Particular solutions in a convex quadrilateral

The vertices are A(0, 0), B(5, 0), C(6, 2) and D(0, 2), anticlockwise. Enclose the lowest eigenvalues of the continuum −∇² with hard walls.

Bounds are rounded outwards (lower ones down, upper ones up), and the relative error ε is rounded up.

In polar coordinates about a corner, with θ = 0 on the next side and continuous across the polygon, write [ν] = J_ν(1.67r) sin νθ. If ν is a multiple of 180°/angle, this vanishes on both adjacent sides. The sum u of the terms below solves −∇²u = 1.67²u exactly, and is fitted to be small on the walls. Every fit starts from an accurate finite-element estimate of the level.

corner | angle | terms | r, θ at (2.8, 1) | value there
A | 90° | 2[2] + 2.39[4] + 0.76[6] + 0.69[8] | 2.973, 19.7° | 1.0768
B | 116.57° | 1.31[1.544] − 0.29[3.088] + 0.54[4.633] + 0.44[6.177] + 0.46[7.721] | 2.417, 92.1° | 0.3549
C | 63.43° | 0.49[2.838] + 0.43[5.675] | 3.353, 17.4° | 0.1686
D | 90° | −0.64[2] + 1.09[4] − 1.44[6] | 2.973, 70.3° | −0.6020

side | u at its midpoint, corner by corner | proved bound on its size along the side
AB | −0.0460 + 0.0487 = 0.0027 | 0.0077
BC | 0.0230 − 0.0217 = 0.0013 | 0.0035
CD | 0.0355 − 0.0323 = 0.0032 | 0.0083
DA | 0.0168 − 0.0137 = 0.0031 | 0.0032

On the disc of radius 1 about (2.8, 1), the angular mean of u is 0.998 J₀(1.67r), whose square integrates to 0.998²π×1²(J₀² + J₁²), with J₀ = 0.415 and J₁ = 0.576 at the rim. So ‖u‖ ≥ 1.25. Then ε = (wall maximum)√area/‖u‖ ≤ 0.0083√11/1.25 ≤ 0.023, and Moler–Payne puts a level between 1.67²/(1 ± ε), in [2.72, 2.86]. It is λ₁, since finite elements prove λ₂ ≥ 3.78. Longer sums, with the wavenumber refitted, give:

terms | relative error ε | lower | upper | time
16 | 0.0077 | 2.781 | 2.826 | 0.1 s
24 | 0.00043 | 2.8026 | 2.8051 | 0.2 s
32 | 4.3×10⁻⁶ | 2.803812 | 2.803837 | 0.2 s
40 | 6.4×10⁻⁶ | 2.803806 | 2.803843 | 0.3 s
48 | 4.3×10⁻⁸ | 2.80382443 | 2.80382468 | 0.3 s

With one corner left out and all 32 terms placed at the others, ε is 0.043 without B (ν = 1.544), 0.00038 without A (ν = 2), 6.9×10⁻⁵ without C (ν = 2.838) and 2.4×10⁻⁵ without D (ν = 2).

Higher levels are enclosed in the same way, and numbered by finite-element bounds on their neighbours.

level | the one before ≤ | the next ≥ | ε, 48 terms | enclosure
2 | 2.81 | 5.41 | 3.3×10⁻⁷ | 3.8100502 to 3.8100528
3 | 3.82 | 7.65 | 0.00029 | 5.4738 to 5.4771
4 | 5.48 | 9.97 | 4.3×10⁻⁵ | 7.77337 to 7.77404